# Turning a rounded numerical certificate into a proof: 5 electrons in 4 orbitals of the radical C=C1[C]=C1 with its C1–C2 bond stretched to 2.85 Å

The radical C₄H₃ (SMILES C=C1[C]=C1, with its heavy atoms numbered from the left), with its C1–C2 bond stretched from 1.32 to 2.85 Å. Bond lengths in Å: C1–H5 1.08. We keep 5 electrons in 4 atom-centred combinations of ROHF/6-31G* orbitals of the doublet, and freeze the other 22. They are 1 = sp(C1→H5), 2 = s(H5), 3 = p(C1), 4 = sp(C3). Only the Coulomb integrals (pp|qq) and the larger exchange integrals (pq|pq) are kept, and the mean field of the others is included in h. Off-diagonal elements of h that are smaller than 30 millihartree are dropped.

H = Σ h_pq E_pq + ½ Σ (pq|rs) (E_pq E_rs − δ_qr E_ps), where E_pq = a†_p↑ a_q↑ + a†_p↓ a_q↓. It is defined by these rounded integrals, in units of 5 millihartree, with h_pq = h_qp and (pq|rs) = (qp|rs) = (rs|pq). Any others are zero.
h11 = −439, h22 = −334, h33 = −370, h44 = −196, h12 = −83
(11|11) = 162, (11|22) = 99, (11|33) = 113, (11|44) = 25, (22|22) = 162, (22|33) = 73, (22|44) = 22, (33|33) = 108, (33|44) = 25, (44|44) = 106
(13|13) = 15

Proved bounds are rounded outwards, and the gaps between them come from the printed numbers. Means, estimates and other approximate numbers below are rounded one at a time, so a list of them can miss its exact total in the last digit, and one that shows as zero may just be small.

Let E be the lowest energy of 5 electrons with total spin 1/2. A numerical solver can find a sum of squares that nearly equals H − L, but its output is inexact, so it proves nothing as it stands. The aim is to repair it while giving up as little of L as possible. We keep very few digits here, so that the cost of each step shows.

## A trial state

H is small enough to diagonalize numerically, so we use the ground state and its energy to choose a short trial state, allowing up to nine configurations and 30 determinants in all. For an upper bound, mix these configurations, where |↑↓2↑⟩ means a†_1↑ a†_2↓ a†_3↑ a†_3↓ a†_4↑ acting on the vacuum, and so on:
φ1 = |↑↓2↑⟩ − |↓↑2↑⟩
φ2 = |202↑⟩
φ3 = |022↑⟩
φ4 = |220↑⟩
The determinant |↑↓2↑⟩ has the energy −439 − 334 − 2·370 − 196 + 108 + 99 + 2·113 + 25 + 2·73 + 22 + 2·25 − 15 = −1048. By the Slater–Condon rules, the lower triangle of ⟨φi|H + 1048|φj⟩ is
φ1: 0
φ2: −166, 26
φ3: −166, 0, 100
φ4: 0, 0, 15, 120
Take ψ = 20 φ1 + 20 φ2 + 14 φ3 − φ4. Then ⟨ψ|H + 1048|ψ⟩ = −196060 and ⟨ψ|ψ⟩ = 1397, so E ≤ −1048 − 196060/1397 ≤ −1188.34.

## The solver's answer

Let e_pqrs = E_pq E_rs − δ_qr E_ps, n_p = E_pp and T_pq = E_pq + E_qp, with numbers in place of subscripts, as in e1123, let N count the electrons, and let S² be the square of their total spin. P_pp = a_p↓ a_p↑ and P_pq = a_q↓ a_p↑ + a_p↓ a_q↑ remove singlet pairs. R_pq = (√2 a_q↑ a_p↑, a_q↓ a_p↑ + a_q↑ a_p↓, √2 a_q↓ a_p↓) removes a triplet pair. Products of vectors are summed over their components. We give the solver a small penalty, refined over three runs, that favours using fewer operators. Here we let the solver use only the P and R and their adjoints. The solver says that H − L ≈ Σ G_XY X†Y + Z, with L = −1189.51, where
Z = (N − 5)(−17.9 + 20.3 n1 + 21 n2 + 35.2 n3 − 21.7 n4 − 12.9 T12) + 22.9(S² − 0.75)
vanishes on the states in question. G should be positive semidefinite, which would make the first part a sum of squares. It has these blocks, shown by their lower triangles.

Block 1:
P11: 39.6
P22: 6.7, 68.8
P33: 1.3, 2.1, 0.1
P12: −20.6, −25.1, −1.3, 17.6

Block 2:
P13: 0.1
P23: −0.1, 0.1

Block 3:
P14: 9.8
P24: −11.3, 13.2

Block 4:
P11†: 116.3
P22†: −6.7, 85.7
P33†: 13.7, −2.1, 71.9
P12†: 33.6, 38, 1.3, 28.4

Block 5:
P44†: 183.7

Block 6:
P13†: 53.4
P23†: 6.5, 25.5

Block 7:
P14†: 20.6
P24†: 17.8, 15.4

Block 8:
P34†: 22.9

Block 9:
R12†: 23.1

Block 10:
R13†: 15.5
R23†: 6.5, 2.7

Block 11:
R14†: 7.5
R24†: 6.5, 5.6

## What is wrong with it

First, the identity isn't exact. To find the error ε = H − L − Z − Σ G X†Y, put everything in normal order, using
P_pr†P_qs = e_pqrs + e_psrq, halved for each P with two equal indices
R_pr†R_qs = e_pqrs − e_psrq
The adjoints of P and R give the same two-electron terms, along with one-electron terms and constants from their commutators. An operator and its adjoint have the same mean in a real state, so we count them together. For example, here are a few coefficients in H, less those in Z and in each block that has them:
e1122: 99 − 29.85 − 17.6 − 28.4 − 23.1 = 0.05
e1133: 113 − 44.05 − 0.1 − 53.4 − 15.5 = −0.05
e1331: 15 + 22.9 − 0.1 − 53.4 + 15.5 = −0.1
e2222: 81 − 3.825 − 34.4 − 42.85 = −0.075
e2233: 73 − 44.75 − 0.1 − 25.5 − 2.7 = −0.05
Altogether,
ε = 0.785 − 0.075 E11 + 0.6 E12 − 0.075 E22 − 0.175 E33 − 0.175 E44 − 0.075 e1111 − 0.2 e1112 + 0.05 e1122 − 0.05 e1133 − 0.05 e1144 − 0.2 e1244 − 0.1 e1331 + 0.2 e1332 − 0.075 e2222 − 0.05 e2233 − 0.05 e2244 − 0.1 e2442 − 0.025 e3333 + 0.05 e3344 + 0.025 e4444

Second, an optimal G has eigenvalues at zero, and rounding pushes some of them below it. The blocks' lowest eigenvalues, rounded down and checked exactly, are −0.029, 0, 0.072, −0.046, 183.7, 24.059, 0.011, 22.9, 23.1, −0.022 and −0.02.

## The crudest repair

The mean of each E is at most 2 in size, and that of each e at most 4. Adding up the sizes of the coefficients gives ε ≥ 0.785 − 2·1.1 − 4·1.3 = −6.615. A block whose lowest eigenvalue is −η is at least −η Σ X†X, and each X†X is at most its largest eigenvalue:
block 1: Σ X†X ≤ 1 + 1 + 1 + 2 = 5
block 4: Σ X†X ≤ 1 + 1 + 1 + 2 = 5
block 10: Σ X†X ≤ 6 + 6 = 12
block 11: Σ X†X ≤ 6 + 6 = 12
So E ≥ −1189.51 − 6.615 − 5·0.029 − 5·0.046 − 12·0.022 − 12·0.02 = −1197.004.

## Using the number of pairs

That allows every term of ε to be as bad as the limits of 2 and 4 permit, all at once, although its mean in ψ is only about 0.06. A better way is to treat ε like a Hamiltonian. For a fixed number of particles it is a constant plus a sum over pairs, with its one-particle part shared among each particle's partners. So it is at least that constant, plus the number of singlet pairs times the lowest singlet eigenvalue of that two-particle matrix, and the same for triplets. Here the electrons form 4 singlet and 6 triplet pairs, and the 3 holes 1.5 and 1.5. With the eigenvalues rounded down,
by electrons, ε ≥ 0.785 − 4·0.345 − 6·0.119 = −1.309
by holes, ε ≥ −0.515 − 1.5·0.034 + 1.5·0.104 = −0.41

The same method applies to the sum of the terms −η Σ X†X, whose mean in ψ is about −0.21. By electrons, it is at least −0.734 − 4·0.041 + 6·0.044 = −0.634. By holes, it is at least −0.145 − 1.5·0.092 − 1.5·0.011 = −0.2995. So E ≥ −1189.51 − 0.41 − 0.2995 = −1190.2195.

## Letting the pair blocks absorb the errors

An error only matters in the directions where G is nearly zero. Elsewhere G can absorb it for nothing. The blocks of P and R are themselves a two-particle matrix for electrons, and those of their adjoints are one for holes. So add ε, and the terms −η Σ X†X of all the other blocks, to one of these before taking its lowest eigenvalues.
With blocks 1, 2 and 3, by electrons, the sum is at least 0.051 − 4·0.1 − 6·0.074 = −0.793.
With blocks 4, 5, 6, 7, 8, 9, 10 and 11, by holes, the sum is at least −0.66 + 1.5·0.116 + 1.5·0.222 = −0.153.
So E ≥ −1189.51 − 0.153 = −1189.663.
We try the remaining repairs only by holes.

## Raising only the cheap diagonal entries

Adding η to every diagonal entry of a block costs η times the mean of Σ X†X. It may be cheaper to raise only the entries that its negative directions need, and among those to prefer an X†X with a small mean in ψ.
In block 1 the means are about 0.29, 0.14, 1.00 and 1.15. Adding 0.02 for P33 and 0.05 for P12 makes it positive.
With these in place of the terms in η, the sum by holes is at least −0.635 + 1.5·0.093 + 1.5·0.216 = −0.1715. So E ≥ −1189.51 − 0.1715 = −1189.6815.

## Writing out the squares instead

Another way to make a block positive is to write it as explicit squares. Complete the square on its largest diagonal entry, round the coefficients, and repeat until only rounding errors are left. Squares are positive however they are rounded, and what is left of the block joins ε.
block 1: 68.8|P22 + 0.1 P11 + 0.03 P33 − 0.36 P12|² + 38.9|P11 + 0.03 P33 − 0.47 P12|²
With no terms in η, the sum by holes is then at least −0.31891 + 1.5·0.006 + 1.5·0.06 = −0.21991. So E ≥ −1189.51 − 0.21991 = −1189.72991.

## What each repair costs

| repair | loss from L, in millihartree |
| --- | --- |
| adding up the sizes | 37.5 |
| counting pairs | 3.55 |
| absorbing the errors | 0.765 |
| raising only the cheap entries | 0.858 |
| writing out the squares | 1.10 |

## Result

So, rounding outwards, −1189.67 ≤ E ≤ −1188.34 is proved for this Hamiltonian. The window is 1.33 wide (about 6.7 millihartree). Diagonalizing in floating point gives E ≈ −1188.35, which isn't part of the proof.

# The same method for one N–O σ bond and one lone pair of formaldoxime with its N–O bond stretched to 1.55 Å

Formaldoxime (CH₃NO, SMILES C=NO), with its N–O bond stretched from 1.39 to 1.55 Å. We keep 4 electrons in 3 localized RHF/cc-pVDZ orbitals, and freeze the other 20. Filled in the mean field: 1 = σ(N–O), 2 = p(O). Empty: 3 = σ*(N–O).

H = Σ h_pq E_pq + ½ Σ (pq|rs) (E_pq E_rs − δ_qr E_ps), where E_pq = a†_p↑ a_q↑ + a†_p↓ a_q↓. It is defined by these rounded integrals, in units of 5 millihartree, with h_pq = h_qp and (pq|rs) = (qp|rs) = (rs|pq). Any others are zero.
h11 = −510, h22 = −477, h33 = −355, h13 = 75
(11|11) = 139, (11|22) = 115, (11|33) = 131, (22|22) = 152, (22|33) = 106, (33|33) = 136
(12|12) = 7, (13|13) = 41, (23|23) = 5
(11|13) = −9, (22|13) = −35, (33|13) = 4
(12|23) = −5

Let E be the lowest energy of 4 electrons with total spin 0.

## A trial state

H is small enough to diagonalize numerically, so we use the ground state and its energy to choose a short trial state, allowing up to nine configurations and 30 determinants in all. For an upper bound, mix these configurations, where |220⟩ means a†_1↑ a†_1↓ a†_2↑ a†_2↓ acting on the vacuum, and so on:
φ1 = |220⟩
φ2 = |022⟩
φ3 = |202⟩
The determinant |220⟩ has the energy −2·510 − 2·477 + 139 + 152 + 4·115 − 2·7 = −1237. By the Slater–Condon rules, the lower triangle of ⟨φi|H + 1237|φj⟩ is
φ1: 0
φ2: 41, 275
φ3: 5, 7, 224
Take ψ = 50 φ1 − 7 φ2 − φ3. Then ⟨ψ|H + 1237|ψ⟩ = −15403 and ⟨ψ|ψ⟩ = 2550, so E ≤ −1237 − 15403/2550 ≤ −1243.04.

## The solver's answer

S_pq = ½ a_p† σ a_q, with σ the Pauli matrices, is a spin vector. The solver says that H − L ≈ Σ G_XY X†Y + Z, with L = −1243.06, where
Z = (N − 4)(−260.1 + 65.6 n1 + 64.7 n2 + 71.6 n3 − 10.4 T13) + 1.3 S²
vanishes on the states in question. G should be positive semidefinite, which would make the first part a sum of squares. It has these blocks, shown by their lower triangles.

Block 1:
P11†: 9.6
P22†: 15.3, 24.4
P33†: 1.7, 2.7, 0.3
P13†: −0.9, −1.4, −0.2, 0.1

Block 2:
R13†: 28

Block 3:
n1: 0.1
E13: 2.6, 85.2
n2: −0.1, −3.1, 0.1
E31: 0.4, 12.4, −0.5, 1.8
n3: 0.1, 3.7, −0.1, 0.5, 0.2

Block 4:
E12: 0.2
E21: −1.7, 15.4
E23: −0.7, 6.2, 20.6
E32: 0, 0.1, 0.4, 0

Block 5:
S11: 0
S13: 1, 66.7
S22: 0, 2.2, 0.1
S31: −0.1, −9.6, −0.3, 1.4
S33: −0.2, −16.1, −0.5, 2.3, 3.9

Block 6:
S12: 0.4
S21: 3.2, 28.5
S23: 4.7, 41.1, 59.3
S32: −0.1, −0.7, −1.1, 0

## What is wrong with it

First, the identity isn't exact. To find the error ε = H − L − Z − Σ G X†Y, put everything in normal order, using
P_pr†P_qs = e_pqrs + e_psrq, halved for each P with two equal indices
R_pr†R_qs = e_pqrs − e_psrq
E_qp†E_rs = e_pqrs + δ_qr E_ps
S_qp†S_rs = ¾ δ_qr E_ps − ¼ e_pqrs − ½ e_psrq
For example, here are a few coefficients in H, less those in Z and in each block that has them:
e1133: 131 − 136.55 − 0.1 − 28 − 0.2 + 33.95 = 0.1
e1331: 41 + 1.3 − 0.1 + 28 − 87 + 16.825 = 0.025
e2233: 106 − 135.65 + 0.2 − 0.25 + 29.65 = −0.05
e2332: 5 + 1.3 − 20.6 − 0.5 + 14.825 = 0.025
e3333: 68 − 70.625 − 0.15 − 0.2 + 2.925 = −0.05
Altogether,
ε = 0.16 − 0.1 E11 + 0.2 E13 − 0.05 E22 − 0.1 E33 − 0.025 e1111 − 0.05 e1113 + 0.1 e1133 − 0.1 e1212 − 0.075 e1221 + 0.1 e1313 − 0.05 e1322 + 0.025 e1331 + 0.1 e1333 + 0.05 e2222 − 0.05 e2233 − 0.15 e2323 + 0.025 e2332 − 0.05 e3333

Second, an optimal G has eigenvalues at zero, and rounding pushes some of them below it. The blocks' lowest eigenvalues, rounded down and checked exactly, are −0.037, 28, −0.059, −0.013, −0.086 and −0.062.

## The crudest repair

Adding up the sizes of the coefficients gives ε ≥ 0.16 − 2·0.45 − 4·0.95 = −4.54. A block whose lowest eigenvalue is −η is at least −η Σ X†X, and each X†X is at most its largest eigenvalue:
block 1: Σ X†X ≤ 1 + 1 + 1 + 2 = 5
block 3: Σ X†X ≤ 4 + 2 + 4 + 2 + 4 = 16
block 4: Σ X†X ≤ 2 + 2 + 2 + 2 = 8
block 5: Σ X†X ≤ 0.75 + 1.5 + 0.75 + 1.5 + 0.75 = 5.25
block 6: Σ X†X ≤ 1.5 + 1.5 + 1.5 + 1.5 = 6
So E ≥ −1243.06 − 4.54 − 5·0.037 − 16·0.059 − 8·0.013 − 5.25·0.086 − 6·0.062 = −1249.6565.

## Using the number of pairs

That allows every term of ε to be as bad as the limits of 2 and 4 permit, all at once, although its mean in ψ is only about 0.03. A better way is to treat ε like a Hamiltonian. Here the electrons form 3 singlet and 3 triplet pairs, and the 2 holes 1 and 0. With the eigenvalues rounded down,
by electrons, ε ≥ 0.16 − 3·0.29 − 3·0.126 = −1.088
by holes, ε ≥ −0.14 − 0.321 = −0.461

The same method applies to the sum of the terms −η Σ X†X, whose mean in ψ is about −0.87. By electrons, it is at least −0.185 − 3·0.218 − 3·0.089 = −1.106. By holes, it is at least −0.708 − 0.204 = −0.912. So E ≥ −1243.06 − 0.461 − 0.912 = −1244.433.

## Letting the pair blocks absorb the errors

The blocks of P and R are themselves a two-particle matrix for electrons, and those of their adjoints are one for holes. So add ε, and the terms −η Σ X†X of all the other blocks, to one of these before taking its lowest eigenvalues.
With blocks 1 and 2, by holes, the sum is at least −0.848 − 0.292 = −1.14.
So E ≥ −1243.06 − 1.14 = −1244.2.

## Raising only the cheap diagonal entries

In block 3 the means are about 3.92, 0.04, 4.00, 1.96 and 0.08. Adding 0.06 for n2, 0.08 for E31 and 0.03 for n3 makes it positive.
In block 4 the means are about 0.04, 0.00, 0.00 and 1.96. Adding 0.03 for E12 and 0.02 for E32 makes it positive.
In block 5 the means are about 0.00, 0.03, 0.00, 1.47 and 0.00. Adding 0.24 for S11, 0.1 for S22, 0.01 for S31 and 0.12 for S33 makes it positive.
In block 6 the means are about 0.03, 0.00, 0.00 and 1.47. Adding 0.23 for S21 and 0.04 for S32 makes it positive.
With these in place of the terms in η, the sum by holes is at least −0.5 − 0.347 = −0.847. So E ≥ −1243.06 − 0.847 = −1243.907.

## Writing out the squares instead

block 3: 85.2|E13 + 0.03 n1 − 0.04 n2 + 0.15 E31 + 0.04 n3|²
block 4: 20.6|E23 − 0.03 E12 + 0.3 E21 + 0.02 E32|² + 13.5|E21 − 0.11 E12|²
block 5: 66.7|S13 + 0.01 S11 + 0.03 S22 − 0.14 S31 − 0.24 S33|²
block 6: 59.3|S23 + 0.08 S12 + 0.69 S21 − 0.02 S32|² + 0.27|S21 − 0.27 S12 + 0.44 S32|²
With no terms in η, the sum by holes is then at least 0.35328 − 2.347 = −1.99372. So E ≥ −1243.06 − 1.99372 = −1245.05372.

## What each repair costs

| repair | loss from L, in millihartree |
| --- | --- |
| adding up the sizes | 33.0 |
| counting pairs | 6.87 |
| absorbing the errors | 5.70 |
| raising only the cheap entries | 4.24 |
| writing out the squares | 9.97 |

## Result

So, rounding outwards, −1243.91 ≤ E ≤ −1243.04 is proved for this Hamiltonian. The window is 0.87 wide (about 4.3 millihartree). Diagonalizing in floating point gives E ≈ −1243.06, which isn't part of the proof.

# The same method for one S–O π bond and two lone pairs of thionyl imide with its N–S bond stretched to 2.45 Å

Thionyl imide (HNOS, SMILES N=S=O), with its N–S bond stretched from 1.52 to 2.45 Å. It lies in the xy plane. Bond lengths in Å: S–O 1.44. We keep 6 electrons in 4 atom-centred combinations of RHF/def2-SVP orbitals, and freeze the other 26. They are 1 = s(S), 2 = pz(S), 3 = pz(O), 4 = p(S). Only the Coulomb integrals (pp|qq) and the larger exchange integrals (pq|pq) are kept, and the mean field of the others is included in h.

H = Σ h_pq E_pq + ½ Σ (pq|rs) (E_pq E_rs − δ_qr E_ps), where E_pq = a†_p↑ a_q↑ + a†_p↓ a_q↓. It is defined by these rounded integrals, in units of 5 millihartree, with h_pq = h_qp and (pq|rs) = (qp|rs) = (rs|pq). Any others are zero.
h11 = −582, h22 = −495, h33 = −450, h44 = −485, h23 = −25
(11|11) = 112, (11|22) = 95, (11|33) = 56, (11|44) = 94, (22|22) = 98, (22|33) = 65, (22|44) = 84, (33|33) = 158, (33|44) = 58, (44|44) = 93
(12|12) = 18, (14|14) = 20, (24|24) = 5

Let E be the lowest energy of 6 electrons with total spin 0.

## A trial state

H is small enough to diagonalize numerically, so we use the ground state and its energy to choose a short trial state, allowing up to nine configurations and 30 determinants in all. For an upper bound, mix these configurations, where |2↑↓2⟩ means a†_1↑ a†_1↓ a†_2↑ a†_3↓ a†_4↑ a†_4↓ acting on the vacuum, and so on:
φ1 = |2↑↓2⟩ − |2↓↑2⟩
φ2 = |2022⟩
φ3 = |2202⟩
φ4 = |0222⟩
The determinant |2↑↓2⟩ has the energy −2·582 − 495 − 450 − 2·485 + 112 + 93 + 2·95 + 2·56 + 4·94 + 65 + 2·84 + 2·58 − 18 − 2·20 − 5 = −1910. By the Slater–Condon rules, the lower triangle of ⟨φi|H + 1910|φj⟩ is
φ1: 0
φ2: −50, 31
φ3: −50, 0, 95
φ4: 0, 18, 0, 217
Take ψ = 50 φ1 + 41 φ2 + 20 φ3 − 3 φ4. Then ⟨ψ|H + 1910|ψ⟩ = −217364 and ⟨ψ|ψ⟩ = 7090, so E ≤ −1910 − 217364/7090 ≤ −1940.65.

## The solver's answer

The solver says that H − L ≈ Σ G_XY X†Y + Z, with L = −1940.7, where
Z = (N − 6)(−277.6 + 42 n1 + 45.1 n2 + 43.1 n3 + 33.4 n4 − 0.3 T23) − 3.5 S²
vanishes on the states in question. G should be positive semidefinite, which would make the first part a sum of squares. It has these blocks, shown by their lower triangles.

Block 1:
P11†: 34.7
P22†: 15.2, 9.2
P33†: 10.9, −0.2, 43.6
P44†: 20, 5.1, 2.9, 20.6
P23†: 7.1, 3.2, 8.2, 1.7, 2.7

Block 2:
P14†: 17.6

Block 3:
R12†: 2.5
R13†: −5.7, 13

Block 4:
R23†: 5.6

Block 5:
n1: 0
n2: −0.7, 9.4
E23: 0.3, −4.1, 1.8
E32: −0.6, 8.5, −3.7, 7.7
n3: 0.8, −11.1, 4.8, −10.1, 13.1
n4: −0.1, 1.5, −0.7, 1.4, −1.8, 0.3

Block 6:
E12: 5.5
E13: −11.5, 29
E21: 0.8, −2.1, 0.2
E31: 0.3, −1.1, 0.1, 0

Block 7:
E24: 0
E34: 0, 0
E42: 0, 0, 0
E43: −0.2, −0.2, −0.1, 4.4

Block 8:
S11: 8.1
S22: −11.7, 16.9
S23: 3.8, −5.6, 1.8
S32: −10.7, 15.5, −5.1, 14.1
S33: −4.2, 6.2, −2, 5.6, 2.2
S44: 1.1, −1.5, 0.5, −1.4, −0.6, 0.1

Block 9:
S12: 1
S13: −9.6, 94.9
S21: −0.8, 7.7, 0.6
S31: −0.6, 5.8, 0.5, 0.4

Block 10:
S24: 0.1
S34: 0.1, 0.1
S42: 0.1, 0.1, 0
S43: 1.9, 1.6, 1.3, 33.8

## What is wrong with it

First, the identity isn't exact.
For example, here are a few coefficients in H, less those in Z and in each block that has them:
e1133: 56 − 86.85 − 13 − 1.6 − 2.1 + 47.65 = 0.1
e2244: 84 − 80.25 − 3 − 0.75 + 0.05 = 0.05
e2442: 5 − 3.5 − 1.5 + 0.025 = 0.025
e3333: 79 − 45.725 − 21.8 − 13.1 + 1.65 = 0.025
e4444: 46.5 − 36.025 − 10.3 − 0.3 + 0.075 = −0.05
Altogether,
ε = −0.2 + 0.325 E22 − 0.35 E23 − 0.1 E44 + 0.1 e1111 + 0.05 e1123 + 0.1 e1133 + 0.05 e1213 − 0.05 e1231 + 0.125 e1331 − 0.05 e2222 + 0.25 e2223 + 0.05 e2244 − 0.05 e2323 + 0.075 e2332 + 0.2 e2333 + 0.15 e2344 + 0.05 e2424 + 0.025 e2442 + 0.025 e3333 − 0.1 e3434 − 0.025 e3443 − 0.05 e4444

Second, an optimal G has eigenvalues at zero, and rounding pushes some of them below it. The blocks' lowest eigenvalues, rounded down and checked exactly, are −0.049, 17.6, 0, 5.6, −0.066, −0.063, −0.021, −0.155, −0.04 and −0.074.

## The crudest repair

Adding up the sizes of the coefficients gives ε ≥ −0.2 − 2·0.775 − 4·1.575 = −8.05. A block whose lowest eigenvalue is −η is at least −η Σ X†X, and each X†X is at most its largest eigenvalue:
block 1: Σ X†X ≤ 1 + 1 + 1 + 1 + 2 = 6
block 5: Σ X†X ≤ 4 + 4 + 2 + 2 + 4 + 4 = 20
block 6: Σ X†X ≤ 2 + 2 + 2 + 2 = 8
block 7: Σ X†X ≤ 2 + 2 + 2 + 2 = 8
block 8: Σ X†X ≤ 0.75 + 0.75 + 1.5 + 1.5 + 0.75 + 0.75 = 6
block 9: Σ X†X ≤ 1.5 + 1.5 + 1.5 + 1.5 = 6
block 10: Σ X†X ≤ 1.5 + 1.5 + 1.5 + 1.5 = 6
So E ≥ −1940.7 − 8.05 − 6·0.049 − 20·0.066 − 8·0.063 − 8·0.021 − 6·0.155 − 6·0.04 − 6·0.074 = −1952.65.

## Using the number of pairs

That allows every term of ε to be as bad as the limits of 2 and 4 permit, all at once, although its mean in ψ is only about 0.47. A better way is to treat ε like a Hamiltonian. Here the electrons form 6 singlet and 9 triplet pairs, and the 2 holes 1 and 0. With the eigenvalues rounded down,
by electrons, ε ≥ −0.2 − 6·0.188 − 9·0.028 = −1.58
by holes, ε ≥ 0.5 − 0.701 = −0.201

The same method applies to the sum of the terms −η Σ X†X, whose mean in ψ is about −1.58. By electrons, it is at least −0.294 − 6·0.218 − 9·0.122 = −2.7. By holes, it is at least −1.056 − 0.538 = −1.594. So E ≥ −1940.7 − 0.201 − 1.594 = −1942.495.

## Letting the pair blocks absorb the errors

The blocks of P and R are themselves a two-particle matrix for electrons, and those of their adjoints are one for holes. So add ε, and the terms −η Σ X†X of all the other blocks, to one of these before taking its lowest eigenvalues.
With blocks 1, 2, 3 and 4, by holes, the sum is at least −0.556 − 1.086 = −1.642.
So E ≥ −1940.7 − 1.642 = −1942.342.

## Raising only the cheap diagonal entries

In block 5 the means are about 3.99, 0.94, 1.88, 1.52, 1.66 and 4.00. Adding 0.07 for n1, 0.05 for n2, 0.05 for E23, 0.08 for E32 and 0.08 for n3 makes it positive.
In block 6 the means are about 0.00, 0.00, 1.18 and 0.82. Adding 0.07 for E31 makes it positive.
In block 7 the means are about 1.18, 0.82, 0.00 and 0.00. Adding 0.02 for E24, 0.03 for E34 and 0.03 for E42 makes it positive.
In block 8 the means are about 0.00, 0.53, 0.36, 0.08, 0.53 and 0.00. Adding 0.18 for S11, 0.18 for S22, 0.11 for S23, 0.01 for S32, 0.13 for S33 and 0.24 for S44 makes it positive.
In block 9 the means are about 0.00, 0.00, 0.88 and 0.61. Adding 0.01 for S12 and 0.05 for S21 makes it positive.
In block 10 the means are about 0.88, 0.61, 0.00 and 0.00. Adding 0.02 for S24 and 0.14 for S42 makes it positive.
With these in place of the terms in η, the sum by holes is at least −0.3 − 0.717 = −1.017. So E ≥ −1940.7 − 1.017 = −1941.717.

## Writing out the squares instead

block 5: 13.1|n3 + 0.06 n1 − 0.85 n2 + 0.37 E23 − 0.77 E32 − 0.14 n4|²
block 6: 29|E13 − 0.4 E12 − 0.07 E21 − 0.04 E31|² + 0.86|E12 − 0.01 E21 − 0.19 E31|²
block 7: 4.4|E43 − 0.05 E24 − 0.05 E34 − 0.02 E42|²
block 8: 16.9|S22 − 0.69 S11 − 0.33 S23 + 0.92 S32 + 0.37 S33 − 0.09 S44|²
block 9: 94.9|S13 − 0.1 S12 + 0.08 S21 + 0.06 S31|²
block 10: 33.8|S43 + 0.06 S24 + 0.05 S34 + 0.04 S42|²
With no terms in η, the sum by holes is then at least 0.24324 − 0.823 = −0.57976. So E ≥ −1940.7 − 0.57976 = −1941.27976.

## What each repair costs

| repair | loss from L, in millihartree |
| --- | --- |
| adding up the sizes | 59.8 |
| counting pairs | 8.97 |
| absorbing the errors | 8.21 |
| raising only the cheap entries | 5.08 |
| writing out the squares | 2.90 |

## Result

So, rounding outwards, −1941.28 ≤ E ≤ −1940.65 is proved for this Hamiltonian. The window is 0.63 wide (about 3.1 millihartree). Diagonalizing in floating point gives E ≈ −1940.70, which isn't part of the proof.